Raising a lower bound with many small moment matrices: one N–N σ bond and two lone pairs of the molecule CH₆N₂O (SMILES CONN) with its O–N3–N4–H9 dihedral at 0°

The molecule CH₆N₂O (SMILES CONN, with its heavy atoms numbered from the left), turned about its N3–N4 bond so that the dihedral O–N3–N4–H9 is 0° (from 49°). Bond lengths in Å: N3–N4 1.38. We keep 6 electrons in 4 localized RHF/6-31G* orbitals, and freeze the other 28. Filled in the mean field: 1 = σ(N3–N4), 2 = sp(N3), 3 = sp(N4). Empty: 4 = σ*(N3–N4).

Let a_p and b_p remove an up and a down electron from orbital p, and E_pq = a_p†a_q + b_p†b_q. Then H = Σ h_pq E_pq + ½ Σ (pq|rs) (E_pq E_rs − δ_qr E_ps) is defined by these rounded integrals, with h_pq = h_qp and (pq|rs) = (qp|rs) = (rs|pq). Any others are set to zero. That can drop small repulsion integrals, apart from their mean field, which we add to h. With that and the rounding, this H is only a model of the active space. Energies are in millihartree.
h11 = −3712, h22 = −2904, h33 = −2793, h44 = −2692, h12 = −162, h13 = −117, h14 = −27, h23 = 63, h24 = −118, h34 = 110
(11|11) = 792, (11|22) = 516, (11|33) = 515, (11|44) = 718, (22|22) = 765, (22|33) = 301, (22|44) = 528, (33|33) = 713, (33|44) = 529, (44|44) = 712
(12|12) = 30, (13|13) = 31, (14|14) = 187, (24|24) = 35, (34|34) = 33
(11|12) = 15, (11|13) = 10, (11|14) = 10, (11|23) = −9, (11|24) = 38, (11|34) = −34, (22|12) = 33, (22|13) = −5, (22|14) = 138, (22|23) = −2, (22|24) = 6, (22|34) = −22, (33|12) = −5, (33|13) = 30, (33|14) = −130, (33|23) = −2, (33|24) = 27, (33|34) = −13, (44|12) = 9, (44|13) = 7, (44|14) = 4, (44|23) = −5, (44|24) = 27, (44|34) = −25
(12|13) = −7, (12|14) = 14, (12|23) = −2, (12|24) = 26, (13|14) = −13, (13|23) = −2, (13|24) = −2, (13|34) = −26, (14|24) = −9, (14|34) = −7, (23|24) = −3, (23|34) = 3

E₀ is the lowest energy of this finite-basis H for 6 electrons with total spin 0. ⟨H⟩ is linear in the moments γ_pq = ⟨E_pq⟩ and Γ(pq|rs) = ⟨E_pq E_rs⟩ − δ_qr γ_ps, the spin-free one- and two-electron reduced density matrices (RDMs). As H is real, we can take the state to be real, with γ_pq = γ_qp and Γ(pq|rs) = Γ(rs|pq) = Γ(qp|sr). Minimizing ⟨H⟩ over all values of the moments that meet a chosen set of necessary conditions is a semidefinite program, and gives a lower bound (the variational 2-RDM method, or bootstrap).

Our operators are the excitations E_pq, the triplet excitations M_pq = √6 b_p†a_q, the singlet pairs S_pq = b_q a_p + b_p a_q, the triplet pairs T_pq = √6 a_q a_p, the hole pairs S† and T†, and c_p = √2 a_p and c†. The square roots only clear fractions. Averaging a state over all directions of its spin leaves γ and Γ unchanged, so we always do so, for trial states too. Then γ and Γ determine the averages of our operators' products. Normal ordering gives
⟨E_pq†E_rs⟩ = δ_pr γ_qs + Γ(qp|rs)
⟨M_pq†M_rs⟩ = 3δ_pr γ_qs − Γ(qp|rs) − 2Γ(qs|rp)
⟨S_pq†S_rs⟩ = Γ(pr|qs) + Γ(ps|qr)
⟨T_pq†T_rs⟩ = Γ(pr|qs) − Γ(ps|qr)
For holes, add 2δ_pq w_rs + 2δ_rs w_pq − δ_ps w_rq − δ_rq w_ps to each Γ(pq|rs), where w = δ − γ.

The N-representability conditions that we impose are:
- Sum rules, two for the number of electrons and one for the total spin: R = Σ γ_pp − 6, R_pq = Σ_r Γ(pq|rr) − 5γ_pq and V_pq = Σ_r Γ(pr|rq) + γ_pq are zero.
- Box bounds: 0 ≤ γ_pp ≤ 2, 0 ≤ Γ(pp|qq) ≤ 4, and any other γ is within ±1 and Γ within ±2.
- ⟨A†A⟩ ≥ 0 for each single operator A above.
- The square O†O has ⟨O†O⟩ ≥ 0 for every real combination O of the operators in a chosen basis, so that their moment matrix ⟨A†B⟩ is positive semidefinite. It has a block for each type of operator, and the constant 1 counts as type E. Complete blocks give the P (S, T), Q (S†, T†) and G (E, M) conditions. With only two holes, Q alone would already be exact.

This H is small enough to diagonalize, so we do that first. To make a trial state, we take the main kets of the exact lowest state, and optimize and round their amplitudes. This trial state, which we don't normalize, gives an upper bound. In its kets, pq creates the singlet pair a_p†b_q† + a_q†b_p†, and pp creates a_p†b_p†.
ψ = 100|11 22 33⟩ − 9|22 33 44⟩ − 2|11 22 44⟩ − 2|11 33 44⟩ − |12 33 44⟩ − |13 22 44⟩
Its energy is U ≈ −11360.931, and its correlation energy, counted from its first ket, is 18.9. The orbitals hold 1.98, 2.00, 2.00 and 0.02 electrons. By the gap we mean U minus the lower bound, and by a gain or loss a rise or fall of the lower bound. We also solve with complete blocks beforehand, and use that bound and E₀ to judge our progress and decide when to stop.

We start with these operators in the basis:
Complete blocks: E
The bound is then −11378.08.

Small matrices are cheaper than large ones, so instead of enlarging that basis we now choose small sets of operators of one type, and require each set's own moment matrix to be positive semidefinite. Sets may overlap. A step can start a new set, extend one, or merge two, and its cost is the number of new entries below the diagonal. At each step we look for moves that would rule out the current minimizer, and shortlist them by cheap estimates that use ψ. We try each candidate by solving again, and keep the one that gains most for its cost. Those that we show or work through are picked afterwards: the best of each sort of move, and a random sample of the others. Choices are made before rounding, and ties or very near ties are broken arbitrarily. Gains, losses and computed bounds follow from the rounded gaps, so a very small gain or loss shows as zero. Moments, matrix entries, weights and other diagnostics are each rounded from unrounded values, so they can disagree in the last digits, or show as zero when small. Numbers are computed in floating point unless they are called proved. Proved bounds are rounded outwards, and the windows between them come from the printed numbers, as do percentages. By the minimizer we mean the optimal moments, taken near their analytic centre if they aren't unique.

The dual solution is a certificate: it writes ⟨H⟩ as the bound plus nonnegative terms, such as weighted squares. A term's slack is its value in ψ, so the slacks add up to the gap and show where the bound, or ψ, falls short. In a tight certificate, an operator's square can therefore have a large weight only if the operator nearly annihilates ψ. A certificate's split into squares isn't unique, so squares that we quote in different places can come from different splits.

Step 1. The gap is 17.15. We try 18 candidates, and show 6.
Terms with most slack, taking at most one from each block: the square of E14 + 0.41 E22 + 0.2 E11 − 1.24 + … with weight 561 has 6.5; the square of S11† with weight 135 has 4.3; the square of M14 with weight 30 has 1.5.
The minimizer has Γ(22|44) = 0.07 (0.03 in ψ) and Γ(24|24) = −0.14 (−0.04 in ψ; coefficient 35 in ⟨H⟩, counting every term with this moment). For A = M24, B = M34 and C = M42,
⟨A†A⟩ = 3γ44 − 2Γ(22|44) − Γ(24|42) = 0
⟨A†B⟩ = −2Γ(23|44) − Γ(24|43) = 0.019, ⟨B†B⟩ = 3γ44 − 2Γ(33|44) − Γ(34|43) = 0
⟨A†C⟩ = −3Γ(24|24) = 0.42, ⟨B†C⟩ = −3Γ(24|34) = 0.02, ⟨C†C⟩ = 3γ22 − 2Γ(22|44) − Γ(24|42) = 5.87
So O = A − 0.5B − 0.1C has ⟨O†O⟩ = −0.042, against 0.039 in ψ.
candidate | a violated O | ⟨O†O⟩ | in ψ | cost | gain
start {M24, M34, M42} | M24 − 0.5 M34 − 0.1 M42 | −0.042 | 0.039 | 3 | 1.76
start {M24, M42} | M24 − 0.1 M42 | −0.025 | 0.039 | 1 | 1.59
start {S22, S44} | S44 + 0.1 S22 | −0.016 | 0.061 | 1 | 1.11
start {S11†, S12†} | S11† + S12† | −0.013 | 0.025 | 1 | 0.16
start {S11†, S44†} | S11† + 0.2 S44† | −0.11 | 0.048 | 1 | 12.85
start {S13†, S23†} | S13† + S23† | −0.0078 | 0.00040 | 1 | 0.21
We start {S11†, S44†}.

Step 2. The gap is 4.30. We try 18 candidates, and show 7.
Terms with most slack: the square of E24 + 0.59 E34 − 0.18 E14 + 0.33 + … with weight 170 has 1.5.
The off-diagonal moments that lower the minimizer's energy most, relative to ψ, are Γ(24|24) = −0.14 (−0.04 in ψ; coefficient 35 in ⟨H⟩), Γ(34|34) = −0.13 (−0.04 in ψ; coefficient 33 in ⟨H⟩) and Γ(14|14) = −0.190 (−0.178 in ψ; coefficient 187 in ⟨H⟩).
The minimizer has γ12 = 0.007 (0.002 in ψ; coefficient −324 in ⟨H⟩). For A = S12† and B = S11†,
⟨A†A⟩ = 2 − γ11 − γ22 + Γ(11|22) + Γ(12|21) = 0
⟨A†B⟩ = −2γ12 + 2Γ(11|12) = −0.0123, ⟨B†B⟩ = 4 − 4γ11 + 2Γ(11|11) = 0.037
So O = A + 0.3B has ⟨O†O⟩ = −0.0041, against 0.0011 in ψ.
candidate | a violated O | ⟨O†O⟩ | in ψ | cost | gain
add S22† to {S11†, S44†} | S22† + 0.1 S44† | −0.017 | 0.025 | 2 | 1.93
add S33† to {S11†, S44†} | S33† + 0.07 S44† | −0.018 | 0.010 | 2 | 1.71
start {M14, M34} | M34 + 0.4 M14 | −0.011 | 0.0056 | 1 | 0.41
start {M24, M34, M42} | M24 − 0.4 M34 − 0.1 M42 | −0.037 | 0.039 | 3 | 1.76
start {S11†, S12†} | S12† + 0.3 S11† | −0.0041 | 0.0011 | 1 | 0.33
start {S11†, S13†} | S13† + 0.3 S11† | −0.0038 | 0.0011 | 1 | 0.25
start {S22†, S44†} | S22† + 0.1 S44† | −0.017 | 0.025 | 1 | 1.63
We start {S22†, S44†}.

Step 3. The gap is 2.671. We try 18 candidates, and show 6.
Slack in each block or other part of the certificate, leaving out any that rounds to zero: single operators 0.46, E 2.08, S† 0.13.
The minimizer has Γ(34|34) = −0.13 (−0.04 in ψ; coefficient 33 in ⟨H⟩). For A = S33† and B = S44†,
⟨A†A⟩ = 4 − 4γ33 + 2Γ(33|33) = 0
⟨A†B⟩ = 2Γ(34|34) = −0.26, ⟨B†B⟩ = 4 − 4γ44 + 2Γ(44|44) = 3.94
So O = A + 0.07B has ⟨O†O⟩ = −0.017, against 0.010 in ψ.
candidate | a violated O | ⟨O†O⟩ | in ψ | cost | gain
merge {S11†, S44†} and {S22†, S44†} | S11† + S22† + 0.1 S44† | −0.015 | 0.0004 | 1 | 0.300
add S33† to {S11†, S44†} | S33† + 0.07 S44† | −0.017 | 0.010 | 2 | 1.597
start {M14, M34} | M34 + 0.4 M14 | −0.010 | 0.0056 | 1 | 0.340
start {M14, M34, M41} | M14 + M34 − 0.1 M41 | −0.031 | 0.0036 | 3 | 0.350
start {S11†, S13†} | S13† + 0.3 S11† | −0.0039 | 0.0011 | 1 | 0.252
start {S33†, S44†} | S33† + 0.07 S44† | −0.017 | 0.010 | 1 | 1.323
We start {S33†, S44†}.

Step 4. The gap is 1.348. We try 18 candidates, and show 8.
Slack by part: single operators 0.17, E 1.00, S† 0.18.
Terms with most slack: the square of E21 + 0.75 E24 − 0.72 E31 − 1.53 + … with weight 71 has 0.35; the square of S22† + 0.03 S44† with weight 172 has 0.09; the square of S13† with weight 222 has 0.09.
candidate | a violated O | ⟨O†O⟩ | in ψ | cost | gain
merge {S11†, S44†} and {S22†, S44†} | S11† + S22† + 0.1 S44† | −0.015 | 0.0004 | 1 | 0.311
merge {S11†, S44†} and {S33†, S44†} | S11† + S33† + 0.1 S44† | −0.017 | 0.0004 | 1 | 0.274
add S22† to {S11†, S44†} | S11† + S22† + 0.1 S44† | −0.015 | 0.0004 | 2 | 0.311
add S11† to {S22†, S44†} | S11† + S22† + 0.1 S44† | −0.015 | 0.0004 | 2 | 0.311
start {M24, M34} | M24 − M34 | −0.013 | 0.0048 | 1 | 0.080
start {S11†, S12†} | S12† + 0.2 S11† | −0.0016 | 0.00025 | 1 | 0.165
start {S24†, S34†} | S24† + S34† | −0.0077 | 0 | 1 | 0.091
start {T24†, T34†} | T24† + T34† | −0.0064 | 0 | 1 | 0.068
We merge {S11†, S44†} and {S22†, S44†}.

Step 5. The gap is 1.037. We try 20 candidates, and show 7.
candidate | a violated O | ⟨O†O⟩ | in ψ | cost | gain
add S34† to {S33†, S44†} | S33† + 0.8 S34† + 0.03 S44† | −0.0044 | 0.00040 | 2 | 0.111
start {S12†, S22†} | S12† + 0.7 S22† | −0.0041 | 0.00006 | 1 | 0.152
start {S12†, S44†} | S12† − 0.02 S44† | −0.0011 | 0.00040 | 1 | 0.059
start {S13†, S22†} | S13† + 0.7 S22† | −0.0046 | 0.00006 | 1 | 0.175
start {S14†, S22†, S33†} | S14† + 0.8 S22† − 0.7 S33† | −0.020 | <0.0001 | 3 | 0.169
start {T12†, T13†} | T12† − T13† | −0.0063 | 0 | 1 | 0.054
start {T24†, T34†} | T24† + T34† | −0.0063 | 0 | 1 | 0.054
We start {S13†, S22†}.

Step 6. The gap is 0.862. We try 21 candidates, and show 6.
Slack by part: single operators 0.01, E 0.72, S† 0.13.
Terms with most slack: the square of E34 − 0.86 E31 + 0.29 E21 − 0.54 + … with weight 130 has 0.26; the square of S33† + 0.03 S44† with weight 168 has 0.06.
The minimizer has γ12 = 0.0043 (0.0022 in ψ; coefficient −324 in ⟨H⟩). For A = S12† and B = S22†,
⟨A†A⟩ = 2 − γ11 − γ22 + Γ(11|22) + Γ(12|21) = 0
⟨A†B⟩ = −2γ12 + 2Γ(12|22) = −0.0039, ⟨B†B⟩ = 4 − 4γ22 + 2Γ(22|22) = 0.003
So O = A + 0.7B has ⟨O†O⟩ = −0.0040, against 0.00006 in ψ.
candidate | a violated O | ⟨O†O⟩ | in ψ | cost | gain
merge {S33†, S44†} and {S11†, S22†, S44†} | S11† + S33† + 0.1 S22† + 0.1 S44† | −0.013 | 0.0006 | 2 | 0.119
add S11† to {S33†, S44†} | S11† + S33† + 0.1 S44† | −0.013 | 0.0004 | 2 | 0.119
add S34† to {S33†, S44†} | S33† + 0.9 S34† + 0.03 S44† | −0.0044 | 0.00040 | 2 | 0.102
add S12† to {S13†, S22†} | S12† + 0.7 S22† | −0.0040 | 0.00006 | 2 | 0.140
start {S12†, S22†} | S12† + 0.7 S22† | −0.0040 | 0.00006 | 1 | 0.123
start {S14†, S33†} | S14† − 0.8 S33† | −0.0054 | 0.0010 | 1 | 0.024
We start {S12†, S22†}.

Step 7. The gap is 0.739. We try 18 candidates, and show 6.
The minimizer has Γ(33|34) = −0.006 (0.000 in ψ; coefficient −26 in ⟨H⟩). For A = S34† and B = S33†,
⟨A†A⟩ = 2 − γ33 − γ44 + Γ(33|44) + Γ(34|43) = 0.0007
⟨A†B⟩ = −2γ34 + 2Γ(33|34) = −0.0026, ⟨B†B⟩ = 4 − 4γ33 + 2Γ(33|33) = 0.0033
So O = A + 0.6B has ⟨O†O⟩ = −0.0012, against 0.00057 in ψ.
candidate | a violated O | ⟨O†O⟩ | in ψ | cost | gain
merge {S33†, S44†} and {S11†, S22†, S44†} | S11† + S33† + 0.1 S22† + 0.1 S44† | −0.014 | 0.0006 | 2 | 0.160
add S11† to {S33†, S44†} | S11† + S33† + 0.1 S44† | −0.014 | 0.0004 | 2 | 0.160
add S14† to {S11†, S22†, S44†} | S14† + 0.9 S22† | −0.010 | 0.0013 | 3 | 0.121
start {S11†, S13†} | S13† + 0.2 S11† | −0.0011 | 0.00025 | 1 | 0.064
start {S14†, S22†} | S14† + 0.9 S22† | −0.010 | 0.0013 | 1 | 0.081
start {S33†, S34†} | S34† + 0.6 S33† | −0.0012 | 0.00057 | 1 | 0.031
We start {S14†, S22†}.

Step 8. The gap is 0.658. We try 20 candidates, and show 6.
candidate | a violated O | ⟨O†O⟩ | in ψ | cost | gain
merge {S33†, S44†} and {S11†, S22†, S44†} | S11† + S33† + 0.1 S22† + 0.1 S44† | −0.018 | 0.0006 | 2 | 0.234
merge {S13†, S22†} and {S12†, S22†} | S13† + 0.8 S12† | −0.0021 | 0.0013 | 1 | 0.025
add S11† to {S33†, S44†} | S11† + S33† + 0.1 S44† | −0.018 | 0.0004 | 2 | 0.230
add S14† to {S33†, S44†} | S14† − 0.7 S33† | −0.0035 | 0.00078 | 2 | 0.046
add S11† to {S13†, S22†} | S13† + 0.2 S11† | −0.0014 | 0.00025 | 2 | 0.072
start {S11†, S13†} | S13† + 0.2 S11† | −0.0014 | 0.00025 | 1 | 0.072
We merge {S33†, S44†} and {S11†, S22†, S44†}.

Step 9. The gap is 0.424. We try 20 candidates, and show 7.
Slack by part: E 0.356, S† 0.068.
Terms with most slack: the square of E14 + 0.53 E22 + 0.42 E44 − 1.84 + … with weight 389 has 0.20.
candidate | a violated O | ⟨O†O⟩ | in ψ | cost | gain
merge {S14†, S22†} and {S11†, S22†, S33†, S44†} | S33† − 0.9 S14† − 0.2 S11† + 0.01 S44† | −0.0088 | 0.00025 | 3 | 0.138
add S33† to {S14†, S22†} | S14† − 0.8 S33† | −0.0058 | 0.0010 | 2 | 0.136
add S14† to {S11†, S22†, S33†, S44†} | S14† − 0.8 S33† | −0.0058 | 0.0010 | 4 | 0.138
start {M31, M33} | M33 − 0.7 M31 | −0.0024 | 0.00010 | 1 | 0.019
start {S12†, S44†} | S12† − 0.02 S44† | −0.00069 | 0.00040 | 1 | 0.024
start {S13†, S34†} | S13† − 0.8 S34† | −0.0019 | 0.00040 | 1 | 0.084
start {S22†, S23†} | S23† − 0.6 S22† | −0.0019 | 0.00057 | 1 | 0.022
We start {S13†, S34†}.

We stop here, because the gap meets our target of 0.350. We did try 21 more candidates, which would have gained up to 0.065, but we leave them out. We end with 5 sets and 10 entries, for which the bound is −11361.271 and the gap is 0.340:
set | loss if removed
S13†, S22† | 0.087
S12†, S22† | 0.126
S14†, S22† | 0.156
S11†, S22†, S33†, S44† | 16.64
S13†, S34† | 0.084
Merging all the sets of each type would take 28 entries and leave a gap of 0.123.

Completing every block, which gives all of P, Q and G, would leave a gap of 0.077. Adding the T1 and T2 conditions as well, ⟨O†O + OO†⟩ ≥ 0 for every cubic O, would leave 0.077.

For a proof in whole numbers, we take the conditions that we chose, and leave out operators or split blocks wherever that loses little. We then search for whole numbers near their sum-of-squares certificate for 100⟨H⟩, by lattice reduction and simulated annealing, having found nothing good enough for 40⟨H⟩. Each Gram matrix Z below is given by its lower triangle. It is positive semidefinite, since in Gaussian elimination every pivot is positive, and so Σ Z_AB ⟨A†B⟩ ≥ 0.

1: 105253
E14: −65405 53434
E21: −5706 1286 28921
E31: 13978 −1081 −893 26434
E24: 1769 1572 8883 −237 12969
E22: −32638 19309 −2913 −5271 −2188 11225
E23: −9996 0 −447 860 −2096 3152 11003
E32: 11039 −30 −3937 1179 −244 −3152 −9148 9137
E34: −1965 1100 15 9324 −192 1129 325 −177 7719
E11: −19888 13320 5754 −1675 1293 5067 1844 −2364 −122 4854
E44: −20261 12739 1673 −4419 −234 6006 1884 −2004 −1006 4100 4256
E12: 628 944 −7504 −231 −2080 1051 −1043 1980 14 −1364 −273 2122
E13: 559 −2854 −469 −5824 −226 38 1011 −1060 −2812 −325 386 13 1730
E41: −6068 4900 3 −242 −57 1808 30 0 0 1219 1200 114 −219 454
E42: 1118 −843 178 26 266 −365 −56 0 −13 −193 −219 −61 37 −82 20
E43: 833 −700 −14 212 13 −233 24 −25 152 −182 −194 −15 −19 −67 12 13
Pivots: 105253, 12791, 28212, 20004, 8912, 191, 2083, 361, 490, 0.04, 4.2, 5.5, 4.4, 0.03, 0.05, 0.007

S13†: 5199
S22†: 2390 1138
Pivots: 5199, 39

S12†: 11301
S22†: 4026 1468
Pivots: 11301, 34

S14†: 3579
S22†: 2251 1448
Pivots: 3579, 32

S11†: 22179
S33†: 3687 13051
S22†: 4502 4574 9242
S44†: 2225 749 742 239
Pivots: 22179, 12438, 7152, 0.01

S13†: 8051
S34†: −5683 4027
Pivots: 8051, 16

Single squares, with |O|² = O†O: 11104|T23†|²
Sum rules: −117428 R + 24699 R11 − 1000 R12 + 9466 R13 − 14634 R14 + 5466 R22 − 760 R23 + 5400 R24 + 13551 R33 − 6192 R34 + 35322 R44 − 34311 V11 − 4780 V12 − 3466 V13 − 12444 V14 − 5033 V22 + 360 V23 + 906 V24 − 4003 V33 + 3592 V34 − 4456 V44
Subtract the averages of all these from 100⟨H⟩. For example, these coefficients of 100⟨H⟩ split as follows:
Γ(12|21): 3000 = 31043 (E) + 11301 (S†) − 39344 (sum rules)
Γ(13|31): 3100 = 28164 (E) + 13250 (S†) − 38314 (sum rules)
Γ(14|14): 18700 = 9800 (E) + 8900 (S†)
Γ(24|24): 3500 = 532 (E) + 2968 (S†)
Γ(34|34): 3300 = 304 (E) + 2996 (S†)
The remainder is −1135819 − 7γ11 − 40γ22 − 67γ33 − 21Γ(22|33), which by the box bounds is at least −1136131.
So E₀ ≥ −1136131/100. The computed bound was −11361.271, so this shorter proof gives up 0.039.

With the trial state, we have proved −11361.310 ≤ E₀ ≤ −11360.930, a window of 0.380, or 2.0% of ψ's correlation energy. Our earlier diagonalization gave E₀ ≈ −11361.008, so the lower bound is off by 0.302 and the upper by 0.078.